Order of two Bloch levels at M in a tetragonal lattice with space group P4/nbm

A particle in the infinite continuum has H = −∇² + V, with

V = −0.4 C₁ + 0.4 C₂
C₁ = cos z
C₂ = sin 2x cos y sin z − cos x sin 2y sin z

The coordinates are the phases bᵢ·r of the cell's reciprocal basis, so ∇² = ∂x² + ∂y² + 0.75∂z², with energies in units of ħ²b₁²/2m. Reciprocal vectors G = (h, j, l) have integer entries, and |G|² = h² + j² + 0.75l².

At Bloch vector k = (1/2, 1/2, 0), sector A is even under (x, y, z) → (−y, −x, z), and odd under (y + π, −x, −z). Sector B is odd under (−y, −x, z), (y + π, x + π, z) and (x + π, y + π, −z). Bound their lowest levels, E_A and E_B, and Δ = E_B − E_A.

Bounds are rounded outwards (lower ones down, upper ones up). Percentages and bounds on Δ come from the printed numbers.

Term by term V ≥ −(0.4×1 + 0.4×2) = −1.2, and subdividing the cell proves V ≥ v = −0.735.

Sector A has symmetrized waves of kinetic energy 0.5, 1.25, 1.25, …, of which eleven are needed.

function | kinetic energy t | mean square
f₁ = cos(x/2 + y/2) − sin(x/2 − y/2) | 0.5 | 1
f₂ = cos(x/2 + y/2) cos z − sin(x/2 − y/2) cos z | 1.25 | 1/2
f₃ = [sin(3x/2 + y/2) − cos(3x/2 − y/2) − sin(x/2 + 3y/2) − cos(x/2 − 3y/2)] sin z | 3.25 | 1
f₄ = cos(x/2 + y/2) cos 2z − sin(x/2 − y/2) cos 2z | 3.5 | 1/2
f₅ = cos(3x/2 + 3y/2) sin z − sin(3x/2 − 3y/2) sin z | 5.25 | 1/2
f₆ = [sin(3x/2 + y/2) − cos(3x/2 − y/2) − sin(x/2 + 3y/2) − cos(x/2 − 3y/2)] sin 2z | 5.5 | 1
f₇ = [cos(5x/2 + y/2) + sin(5x/2 − y/2) + cos(x/2 + 5y/2) + sin(x/2 − 5y/2)] sin z | 7.25 | 1
f₈ = cos(3x/2 + 3y/2) sin 2z − sin(3x/2 − 3y/2) sin 2z | 7.5 | 1/2
f₉ = [sin(5x/2 + 3y/2) + cos(5x/2 − 3y/2) − sin(3x/2 + 5y/2) + cos(3x/2 − 5y/2)] sin z | 9.25 | 1
f₁₀ = [cos(5x/2 + y/2) + sin(5x/2 − y/2) + cos(x/2 + 5y/2) + sin(x/2 − 5y/2)] sin 2z | 9.5 | 1
f₁₁ = [sin(5x/2 + 3y/2) + cos(5x/2 − 3y/2) − sin(3x/2 + 5y/2) + cos(3x/2 − 5y/2)] sin 2z | 11.5 | 1

C₁f₁ = f₂
C₂f₁ = (1/4) f₃ − (1/2) f₅ + (1/4) f₇ + (1/4) f₉
Vf₁ = −0.4 f₂ + 0.1 f₃ − 0.2 f₅ + 0.1 f₇ + 0.1 f₉
C₁f₂ = (1/2) f₁ + (1/2) f₄
C₂f₂ = (1/8) f₆ − (1/4) f₈ + (1/8) f₁₀ + (1/8) f₁₁
Vf₂ = −0.2 f₁ − 0.2 f₄ + 0.05 f₆ − 0.1 f₈ + 0.05 f₁₀ + 0.05 f₁₁

So f₁ has energy θ = 0.5, and squared couplings (after normalization) w₂ = 0.4²/2 = 0.08, w₃ = 0.1² = 0.01, w₅ = 0.2²/2 = 0.02, w₇ = 0.1² = 0.01 and w₉ = 0.1² = 0.01. Orthogonal to f₁ and f₂, H ≥ t + v ≥ 1.25 − 0.735 = 0.515. So E = 0.391 is a lower bound if the Schur complement of H − E on f₁ and f₂ is nonnegative. Each other function lowers that by at most the product of its couplings over t + v − E, which leaves [[a, b], [b, c]], with
a = 0.109 − 0.01/2.124 − 0.02/4.124 − 0.01/6.124 − 0.01/8.124 ≥ 0.0965
c = 0.4295 − 0.02/2.374 − 0.0025/4.374 − 0.005/6.374 − 0.0025/8.374 − 0.0025/10.374 ≥ 0.4191
b = −0.2
As a > 0 and ac ≥ b², E_A ≥ 0.391. From above, f₁ + u f₂ has energy (0.5 − 0.4 u + 0.625 u²)/(1 + 0.5 u²), and u = 0.47 gives E_A ≤ 0.406.

Sector B starts at t = 0.5, 1.25, 2.5, …, of which nine are needed.

function | t | mean square
g₁ = sin(x/2 + y/2) | 0.5 | 1/2
g₂ = sin(x/2 + y/2) cos z | 1.25 | 1/4
g₃ = cos(3x/2 + y/2) sin z − cos(x/2 + 3y/2) sin z | 3.25 | 1/2
g₄ = sin(x/2 + y/2) cos 2z | 3.5 | 1/4
g₅ = cos(3x/2 + y/2) sin 2z − cos(x/2 + 3y/2) sin 2z | 5.5 | 1/2
g₆ = cos(5x/2 − y/2) sin z − cos(x/2 − 5y/2) sin z | 7.25 | 1/2
g₇ = cos(5x/2 + 3y/2) sin z − cos(3x/2 + 5y/2) sin z | 9.25 | 1/2
g₈ = cos(5x/2 − y/2) sin 2z − cos(x/2 − 5y/2) sin 2z | 9.5 | 1/2
g₉ = cos(5x/2 + 3y/2) sin 2z − cos(3x/2 + 5y/2) sin 2z | 11.5 | 1/2

C₁g₁ = g₂
C₂g₁ = (1/4) g₃ − (1/4) g₆ − (1/4) g₇
Vg₁ = −0.4 g₂ + 0.1 g₃ − 0.1 g₆ − 0.1 g₇
C₁g₂ = (1/2) g₁ + (1/2) g₄
C₂g₂ = (1/8) g₅ − (1/8) g₈ − (1/8) g₉
Vg₂ = −0.2 g₁ − 0.2 g₄ + 0.05 g₅ − 0.05 g₈ − 0.05 g₉

Here θ = 0.5, and w₂ = 0.4²/2 = 0.08, w₃ = 0.1² = 0.01, w₆ = 0.1² = 0.01 and w₇ = 0.1² = 0.01. Keeping g₁ and g₂, with E = 0.396 below 2.5 − 0.735:
a = 0.104 − 0.01/2.119 − 0.01/6.119 − 0.01/8.119 ≥ 0.0964
c = 0.427 − 0.02/2.369 − 0.0025/4.369 − 0.0025/8.369 − 0.0025/10.369 ≥ 0.4174
b = −0.2
As a > 0 and ac ≥ b², E_B ≥ 0.396. From above, g₁ + u g₂ has energy (0.5 − 0.4 u + 0.625 u²)/(1 + 0.5 u²), and u = 0.47 gives E_B ≤ 0.406.

So far −0.01 ≤ Δ ≤ 0.015, which leaves the order open. Now let P project on a sector's n functions of least kinetic energy, listed above or not. Ritz's upper bound ignores the rest. Schur's lower bound keeps the couplings to them, but lowers V to −0.735 among them. Aronszajn's lowers W = V + 0.735 ≥ 0 to WP(PWP)⁻¹PW, and also bounds the second level, which Temple's inequality needs.

sector | n | Ritz (upper) | Schur | Aronszajn | Temple | (upper − best lower)/splitting | time
A | 1 | 0.50 | 0.21 | 0.26 | −8.17 | 6364% | 6 ms
A | 3 | 0.406 | 0.392 | 0.392 | 0.340 | 371% | 4 ms
A | 8 | 0.4010 | 0.3937 | 0.3938 | 0.3541 | 191% | 5 ms
A | 18 | 0.3959 | 0.3944 | 0.3944 | 0.3819 | 40% | 5 ms
A | 41 | 0.3945739 | 0.3945704 | 0.3945704 | 0.3945048 | 0.093% | 10 ms
A | 96 | 0.39457064 | 0.39457055 | 0.39457055 | 0.39456817 | 0.0024% | 34 ms
B | 1 | 0.50 | 0.22 | 0.27 | 0.18 | 6099% | 4 ms
B | 3 | 0.4053 | 0.3964 | 0.3967 | 0.3696 | 228% | 4 ms
B | 7 | 0.4010 | 0.3980 | 0.3981 | 0.3798 | 77% | 5 ms
B | 16 | 0.3995 | 0.3982 | 0.3982 | 0.3887 | 34% | 6 ms
B | 36 | 0.3983434 | 0.3983415 | 0.3983415 | 0.3983116 | 0.050% | 9 ms
B | 81 | 0.39834171 | 0.39834163 | 0.39834163 | 0.39833954 | 0.0021% | 22 ms

Hence 0.00377099 ≤ Δ ≤ 0.00377116, and A is lower. Among all the levels at this k (uncertified), E_A is shared by bands 1 and 2 and E_B is shared by bands 3 and 4.

First-order perturbation theory gives Δ = 0, missing the splitting. Second order gives 0.5 − 0.08/0.75 − 0.01/2.75 − 0.02/4.75 − 0.01/6.75 − 0.01/8.75 ≈ 0.382862 for A, which is provably too low, by about 310% of |Δ|. For B it gives 0.5 − 0.08/0.75 − 0.01/2.75 − 0.01/6.75 − 0.01/8.75 ≈ 0.387073, which is provably too low, by about 299% of |Δ|.

Against E_B ≈ 0.398342, at n = 7 the Ritz value, 0.400912, is 0.002570 too high and the Schur bound, 0.398088, is 0.000254 too low. The omitted part of the state has mean kinetic energy 7.8 and mean potential −0.09 (uncertified), where the bound assumes −0.735. Giving every omitted function the least of their kinetic energies, 5.25, makes the Schur bound 0.396186, which multiplies its error by 8.5. Using the floor −1.2 instead makes the Schur bound 0.397874, which multiplies its error by 1.8.